Replacing the long-range repulsion in a 12-dot piece of the triangular lattice by a short-range lower bound

The dots, with one orbital each, lie on a triangular grid:

   1           2
 3   4   5   6   7   8
       9  10  11
            12

The 19 nearest-neighbour bonds are 3–4–5–6–7–8, 9–10–11–12, 1–3, 1–4, 2–6, 2–7, 4–9, 5–9, 5–10, 6–10, 6–11, 7–11 and 10–12. The Hamiltonian is H = −t Σ hᵢⱼ + U Σ nᵢ↑nᵢ↓ + Σ Vᵢⱼnᵢnⱼ, where hᵢⱼ = Σσ (c†ᵢσ cⱼσ + h.c.) hops along a bond. Here t = 1 and U = 8, so energies are in units of t. The last sum has each pair of dots once. At r spacings apart, Vᵢⱼ is 3/r rounded to 0.01.

E₀ is the lowest energy of this finite extended Hubbard model with four electrons. How much of the repulsion can a short-range model keep, while staying below it as an operator?

Bounds are rounded outwards (lower ones down, upper ones up), and the uniform repulsion W is rounded down. Errors come from the printed numbers.

Up to one-body terms the repulsion is ½Σᵢⱼ Vᵢⱼnᵢnⱼ, with Vᵢᵢ = U. Some of its rows are:
dot 1: 8.00, 1.00, 3.00, 3.00, 1.73, 1.13, 0.83, 0.65, 1.50, 1.13, 0.87, 0.83
dot 2: 1.00, 8.00, 0.83, 1.13, 1.73, 3.00, 3.00, 1.73, 1.13, 1.50, 1.73, 1.13
dot 3: 3.00, 0.83, 8.00, 3.00, 1.50, 1.00, 0.75, 0.60, 1.73, 1.13, 0.83, 0.87
dot 4: 3.00, 1.13, 3.00, 8.00, 3.00, 1.50, 1.00, 0.75, 3.00, 1.73, 1.13, 1.13
dot 5: 1.73, 1.73, 1.50, 3.00, 8.00, 3.00, 1.50, 1.00, 3.00, 3.00, 1.73, 1.50
dot 6: 1.13, 3.00, 1.00, 1.50, 3.00, 8.00, 3.00, 1.50, 1.73, 3.00, 3.00, 1.73

Put xᵢ = nᵢ − ρᵢ, with ρ = (0.42, 0.2, 0.45, 0.35, 0.27, 0.3, 0.38, 0.45, 0.29, 0.33, 0.32, 0.24) rounded from the density of H's numerical ground state, so that Σxᵢ = 0; all eigenvalues below are on such neutral vectors. If V − W is positive semidefinite on them, dropping ½x·(V − W)x can only lower the energy. This is Onsager's argument, and it leaves the repulsion W and a one-body potential. The simpler model's ground state, tried in the full H, also gives an upper bound. A uniform on-site W can be as large as V's least eigenvalue, 3.934, whose charge pattern is (0.10, 0.04, 0.09, −0.47, 0.28, 0.06, −0.30, 0.07, 0.35, −0.58, 0.34, 0.03). With W = 3.93, the dropped term's mean in H's numerical ground state is spread over V's eigenvectors as follows.

eigenvalue v | ⟨x²⟩ along it | ½(v − 3.93)⟨x²⟩
3.934 | 0.3152 | 0.001
3.951 | 0.2870 | 0.003
4.085 | 0.3259 | 0.025
4.717 | 0.3064 | 0.121
4.900 | 0.3555 | 0.172
5.125 | 0.3487 | 0.208
5.471 | 0.2326 | 0.179
6.644 | 0.2206 | 0.299
7.689 | 0.1879 | 0.353
9.470 | 0.1204 | 0.334
12.625 | 0.0661 | 0.287

A small semidefinite program then chooses, for each of three ranges, a W that is positive semidefinite on neutral vectors and makes that mean nearly least, and V − W ⪰ 0 is checked exactly after rounding. The longest-ranged W is not shown. The table has each entry where some W isn't 0.

dot or pair | V | W on-site | W up to one bond
1 | 8.00 | 4.72 | 6.91
2 | 8.00 | 4.70 | 6.15
3 | 8.00 | 4.92 | 6.91
4 | 8.00 | 3.67 | 6.11
5 | 8.00 | 4.01 | 5.01
6 | 8.00 | 3.34 | 5.76
7 | 8.00 | 3.32 | 5.56
8 | 8.00 | 5.90 | 5.93
9 | 8.00 | 4.36 | 5.29
10 | 8.00 | 3.80 | 5.49
11 | 8.00 | 4.17 | 5.75
12 | 8.00 | 4.24 | 6.31
1–3 | 3.00 | 0 | 2.04
1–4 | 3.00 | 0 | 1.69
2–6 | 3.00 | 0 | 1.29
2–7 | 3.00 | 0 | 1.02
3–4 | 3.00 | 0 | 1.66
4–5 | 3.00 | 0 | 0.87
4–9 | 3.00 | 0 | 0.93
5–6 | 3.00 | 0 | 0.84
5–9 | 3.00 | 0 | 0.79
5–10 | 3.00 | 0 | 0.64
6–7 | 3.00 | 0 | 1.01
6–10 | 3.00 | 0 | 0.75
6–11 | 3.00 | 0 | 0.87
7–8 | 3.00 | 0 | 0.86
7–11 | 3.00 | 0 | 0.82
9–10 | 3.00 | 0 | 0.94
10–11 | 3.00 | 0 | 0.96
10–12 | 3.00 | 0 | 1.26
11–12 | 3.00 | 0 | 1.25

Each interacting model's energy is certified by Cholesky factorization in every spin sector, in about 2.2 s. The best determinant found, which breaks spin symmetry with |n↑ − n↓| up to 0.55, gives −0.752, which is 0.514 above the last row's upper bound. Errors are measured from that bound, as shares of this correlation energy.

W | largest eigenvalue of V − W | dropped term's mean in H's state | Σ⟨nᵢ↑nᵢ↓⟩ in the simpler model | E₀ ≥ | E₀ ≤ | lower bound's error
none (Hartree) | 12.63 | 7.419 | 0.36 | −9.640 | 0.378 | 1629%
uniform on-site | 8.70 | 1.982 | 0.13 | −3.450 | −1.003 | 425%
on-site | 8.39 | 1.532 | 0.13 | −2.987 | −1.024 | 335%
up to one bond | 3.80 | 0.452 | 0.09 | −1.744 | −1.237 | 93%
up to two bonds | 0.73 | 0.116 | 0.09 | −1.385 | −1.264 | 23%
all of V | 0.00 | 0.000 | 0.09 | −1.267 | −1.266 | –

Cutting V off in the fluctuations x, while keeping the one-body potential, isn't safe. Taking U alone or U and the bonds' Vᵢⱼ as W leaves least eigenvalues of −4.07 and −4.35 in V − W, and gives energies of about 2.135 and −0.946, both above E₀.